Quantum bond vibrations in a C₁₁H₇⁻ skeleton with one four-membered ring, one five-membered ring and one six-membered ring

In a Su–Schrieffer–Heeger model without Coulomb terms, 12 π electrons in all, each of spin ½, move on 11 carbon atoms, bonded along 1–2–3–4–5–6–7–8–9–10–11–7, 1–4, 3–8. The one-electron matrix h has −t on each of the 13 bonds, and each t is the coordinate of its own untruncated oscillator, with the potential (t − 1)²/κ and the quantum ω. In units of an unstrained bond's hopping, κ = 0.4 and ω = 0.1. Enclose the ground energy E, counted from the free oscillators' zero-point energy.

Bounds are rounded outwards (lower ones down, upper ones up), and both terms of a bond's energy are rounded so as to lower it. The tables' gaps come from the printed numbers.

At t = 1, det(x + h) = x(x² + x − 1)(x⁸ − x⁷ − 11x⁶ + 10x⁵ + 36x⁴ − 28x³ − 37x² + 21x + 7). The occupied Hückel levels are −2.484, −1.929, −1.368, −0.847, −0.618, 0, which before rounding give −14.494. A Lewis structure that doubles 1–4, 3–8, 5–6, 7–11, 9–10, at t = 1.4, gives E ≤ −5·2.4 = −12.

At any geometry the electrons' energy is at least −tr|X| + μ, with X = h − μ, and tr|X| ≤ tr(A + XA⁻¹X)/2 for every matrix A > 0. That is quadratic in the t's, so H lies above a set of softened harmonic oscillators. For μ = 0 and a diagonal A, each atom adds −A/2. A bond gains −ct², with c the mean of 1/A on its two atoms, and its ground energy is −c/(1 − κc) + (ω/2)(√(1 − κc) − 1).
A = 1.9, as in McClelland's bound, gives E ≥ −11·0.95 − 13(0.6667 + 0.0056) = −19.1899. Better, take A = 1.8 on the seven atoms with two bonds and 2.2 on the four atoms with three bonds:
four bonds of type 2–2: c = 5/9, 1 − κc = 7/9, energy −0.7143 − 0.006
six bonds of type 2–3: c = 50/99, 1 − κc = 79/99, energy −0.633 − 0.0054
three bonds of type 3–3: c = 5/11, 1 − κc = 9/11, energy −0.5556 − 0.0048
So E ≥ −(7·1.8 + 4·2.2)/2 − 4·0.7203 − 6·0.6384 − 3·0.5604 = −19.0928.

From above, relaxing the bonds to t = 1 + κp, with p the bond order, moves the levels to −3.02, −2.34, −1.71, −1.05, −0.83, −0.14, at an elastic cost of 1.839. From the unrounded levels, that determinant gives E ≤ −16.313, and mixing in states with one phonon and one electron–hole pair gives E ≤ −16.343 (30 ms). The unrounded levels' HOMO–LUMO gap goes from 0.250 to 0.647. The tables give upper minus lower bound relative to the upper bound's gain over Hückel, here 1.849. The choice A = |X|, with μ at the Fermi level, makes the inequality exact at one geometry. At the relaxed one its diagonal is 1.44, 1.46, 1.73, 1.79, 1.66, 1.57, 1.95, 1.94, 1.56, 1.68, 1.56. The first two rows are worked above, and each later bound is a separate certificate with a full matrix A.
A | E ≥ | gap
a number | −19.1899 | 154%
by number of bonds | −19.0928 | 149%
|X| with every t ≈ 1.22 | no bound: the oscillators are unstable | undefined
|X| at the relaxed geometry | −16.474 | 7.1%
optimized (50 ms) | −16.469 | 6.8%

At the relaxed geometry the comparison potential touches the true one and is convex, so for classical nuclei that geometry is the global minimum (to 10⁻⁶ in energy). The optimized A leaves frequencies of 0.43, 0.69, 0.71, 0.72, 0.72, 0.75, 0.76, 0.81, 0.86, 0.86, 0.88, 0.90, 0.91 times ω. Against the determinant it loses 0.156, 3.2% of that in the potential's minimum and 96.8% in zero-point energy, while the phonon admixture gains 0.030. Uncertified:
bonds | Hückel p | relaxed t | mean t in the lower bound
1–2 | 0.91 | 1.38 | 1.35
1–4 | 0.18 | 1.05 | 1.07
2–3 | 0.20 | 1.06 | 1.08
3–4 | 0.61 | 1.26 | 1.24
3–8 | 0.62 | 1.24 | 1.24
4–5 | 0.67 | 1.26 | 1.26
5–6 | 0.63 | 1.26 | 1.26
6–7 | 0.59 | 1.23 | 1.23
7–8 | 0.42 | 1.17 | 1.18
7–11 | 0.57 | 1.23 | 1.23
8–9 | 0.54 | 1.22 | 1.22
9–10 | 0.67 | 1.27 | 1.27
10–11 | 0.64 | 1.26 | 1.26

one change | range of relaxed t | E ≥, relaxed A | E ≥, optimized A | E ≤ | gap
ω = 0.03 | as above | −16.362 | −16.362 | −16.323 | 2.1%
ω = 0.3 | as above | −16.794 | −16.751 | −16.394 | 19%
ω = 0.5 | as above | −17.113 | −17.009 | −16.437 | 29%
ω = 1 | as above | −17.912 | −17.584 | −16.521 | 52%
κ = 0.1 | 1.02 to 1.09 | −15.000 | −14.999 | −14.954 | 9.8%
κ = 0.2 | 1.03 to 1.19 | −15.496 | −15.493 | −15.416 | 8.4%
κ = 0.3 | 1.04 to 1.28 | −15.986 | −15.982 | −15.879 | 7.4%
κ = 1.2 | 1.09 to 2.17 | unstable | −20.368 | −20.098 | 4.8%
κ = 1.5 | 1.09 to 2.48 | unstable | −21.852 | −21.521 | 4.7%